Forces and potentials from energy bounds for ¹Σ⁺ and ³Σ⁺ in LiHeH₂⁵⁺ (line with spacings R, 3R/2 and R, R = 1.25 bohr)

Two electrons move in the continuum around fixed nuclei: He, Li, H(1) and H(2) lie on a line in that order, with spacings R, 3R/2 and R, where R = 1.25. In atomic units Ĥ = h₁ + h₂ + 1/r₁₂, with h = −∇²/2 − 2/r_He − 3/r_Li − 1/r_H(1) − 1/r_H(2). Energies omit the nuclear repulsion, 1/1.25 + 6/1.25 + 3/1.875 + 2/3.125 + 3/3.125 + 2/4.375 ≈ 9.257. The point group is C∞v, of whose rotations about the z axis only multiples of 45° are used to sort the states. In each of the sectors ¹Σ⁺ (totally symmetric) and ³Σ⁺, the levels are E₀ ≤ E₁ ≤ …, with each multiplet counted once. What does an enclosure of E₀ prove about the exact state?

Bounds are rounded outwards (lower ones and ρ down, upper ones up), and the factor 2λ + 2c − s is rounded up. Relative widths come from the printed numbers.

Certified lower bounds on the levels of h include −7.005 (1σ), −4.638 (2σ), −3.389 (3σ) and −2.599 (4σ). Their sums bound the levels of Ĥ, as the repulsion is positive. Bazley's projection, 1/r₁₂ ≥ (Q r₁₂ Q)⁻¹ with Q spanned by the pairs of 32 orbitals, restores part of it:

sector | some low configurations without repulsion | Bazley's E₀ ≥ | Bazley's E₁ ≥
¹Σ⁺ | (1σ)² −14.010, 1σ 2σ −11.643, 1σ 3σ −10.394 | −12.477 | −10.654
³Σ⁺ | 1σ 2σ −11.643, 1σ 3σ −10.394, 1σ 4σ −9.604 | −10.871 | −9.850

A normalized ψ of K correlated Gaussians has λ = ⟨Ĥ⟩ and r = (Ĥ − λ)ψ. Even with half its kinetic energy, h is certified to stay above −13.1. So with T the electrons' kinetic energy and any s > 0, Ĥ + c ≥ (T + s)/2 for c = 26.2 + s/2. Given ρ ≤ E₁ and μ ≥ ⟨r|(Ĥ + c)⁻¹|r⟩, the weighted Temple inequality bounds λ − E₀ by ε = μ(ρ + c)/(ρ − λ). Where Bazley's bound on E₀ is closer, ε is the distance to that. The part χ of ψ orthogonal to the exact state lies above ρ and has ⟨χ|Ĥ − E₀|χ⟩ ≤ ε, so ‖χ‖² ≤ b = ε/(ρ − λ) and ⟨χ|T|χ⟩ ≤ τ = 2ε + (2λ + 2c − s)b. By hydrogen's inequality ⟨χ|1/r|χ⟩ ≤ ‖χ‖‖∇χ‖, its 1/r₁₂ is at most √(bτ), and its Σ1/r over both electrons twice that. For an operator A ≥ 0, √⟨A⟩ obeys the triangle inequality, so the exact mean lies between the two values (√⟨ψ|A|ψ⟩ ± √⟨χ|A|χ⟩)², once the larger is divided by 1 − b. Each step is rounded outwards, with μ covering the rounding of λ, and each ± has one more unit in its last digit for the rounding of the root before it.

¹Σ⁺ has ρ = −10.654, s = 5 and c = 28.7. Some smaller bases give:

K | λ | μ | ε | b | τ | √(T in ψ) ± √τ | exact T
32 | −12.3517 | 0.00289 | 0.0308 | 0.0182 | 0.566 | 2.663 ± 0.754 | [3.6, 11.9]
64 | −12.35273 | 0.000306 | 0.00326 | 0.00192 | 0.0598 | 2.663 ± 0.246 | [5.8, 8.5]
128 | −12.352841 | 2.45×10⁻⁵ | 0.000261 | 0.000154 | 0.00479 | 2.6629 ± 0.0694 | [6.72, 7.47]

At K = 256 (63 s), λ = −12.3528487 and μ = 2.82×10⁻⁶. Rounding up, ε = 0.0000300, b = 0.0000300/1.6988487 = 1.77×10⁻⁵, τ = 2·0.0000300 + 27.70·1.77×10⁻⁵ = 0.000551 and √(bτ) = 9.88×10⁻⁵.

A | mean in ψ | its root ± √(bound in χ) | exact mean | relative width
T | 7.09127 | 2.6629 ± 0.0236 | [6.96, 7.22] | 3.7%
1/r₁₂ | 1.479481 | 1.21634 ± 0.00995 | [1.455, 1.504] | 3.3%
Σ1/r_He | 1.93691 | 1.3917 ± 0.0142 | [1.897, 1.977] | 4.1%
Σ1/r_Li | 5.14161 | 2.2675 ± 0.0142 | [5.07, 5.21] | 2.7%
Σ1/r_H(1) | 1.00872 | 1.0044 ± 0.0142 | [0.980, 1.038] | 5.7%
Σ1/r_H(2) | 0.61622 | 0.7850 ± 0.0142 | [0.594, 0.639] | 7.3%

³Σ⁺ has ρ = −9.85, s = 5 and c = 28.7. Some smaller bases give:

K | λ | μ | ε | b | τ | √(T in ψ) ± √τ | exact T
32 | −10.8529 | 0.00378 | 0.0181 | 0.0181 | 0.592 | 2.713 ± 0.771 | [3.7, 12.4]
64 | −10.85434 | 0.000466 | 0.00875 | 0.00872 | 0.286 | 2.713 ± 0.536 | [4.7, 10.7]
128 | −10.854519 | 4.04×10⁻⁵ | 0.000759 | 0.000756 | 0.0248 | 2.713 ± 0.159 | [6.5, 8.3]

At K = 256 (64 s), λ = −10.8545331 and μ = 4.75×10⁻⁶. Rounding up, ε = 0.0000892, b = 0.0000892/1.0045331 = 8.88×10⁻⁵, τ = 2·0.0000892 + 30.70·8.88×10⁻⁵ = 0.00291 and √(bτ) = 0.000509.

A | mean in ψ | its root ± √(bound in χ) | exact mean | relative width
T | 7.35938 | 2.7128 ± 0.0541 | [7.06, 7.66] | 8.2%
1/r₁₂ | 0.76186 | 0.8728 ± 0.0227 | [0.722, 0.802] | 11%
Σ1/r_He | 2.94541 | 1.7162 ± 0.0321 | [2.83, 3.06] | 7.8%
Σ1/r_Li | 3.87989 | 1.9697 ± 0.0321 | [3.75, 4.01] | 6.7%
Σ1/r_H(1) | 0.88497 | 0.9407 ± 0.0321 | [0.82, 0.95] | 15%
Σ1/r_H(2) | 0.56032 | 0.7485 ± 0.0321 | [0.513, 0.610] | 17%

The total energy E is E₀ ∈ [λ − ε, λ] plus the centres' own [9.2571, 9.2572]. The virial theorem gives the force on a uniform stretch, −R dE/dR = E + ⟨T⟩:

state | E | E + ⟨T⟩ | dE/dR | the frame tends to
¹Σ⁺ | [−3.0958, −3.0956] | [3.8642, 4.1244] | [−3.30, −3.09] | expand
³Σ⁺ | [−1.5976, −1.5973] | [5.4624, 6.0627] | [−4.86, −4.36] | expand

The exact means are ordered (with overlapping ones in braces) as follows.
T: {¹Σ⁺, ³Σ⁺}
1/r₁₂: ³Σ⁺ < ¹Σ⁺
Σ1/r_He: ¹Σ⁺ < ³Σ⁺
Σ1/r_Li: ³Σ⁺ < ¹Σ⁺
Σ1/r_H(1): ³Σ⁺ < ¹Σ⁺
Σ1/r_H(2): {³Σ⁺, ¹Σ⁺}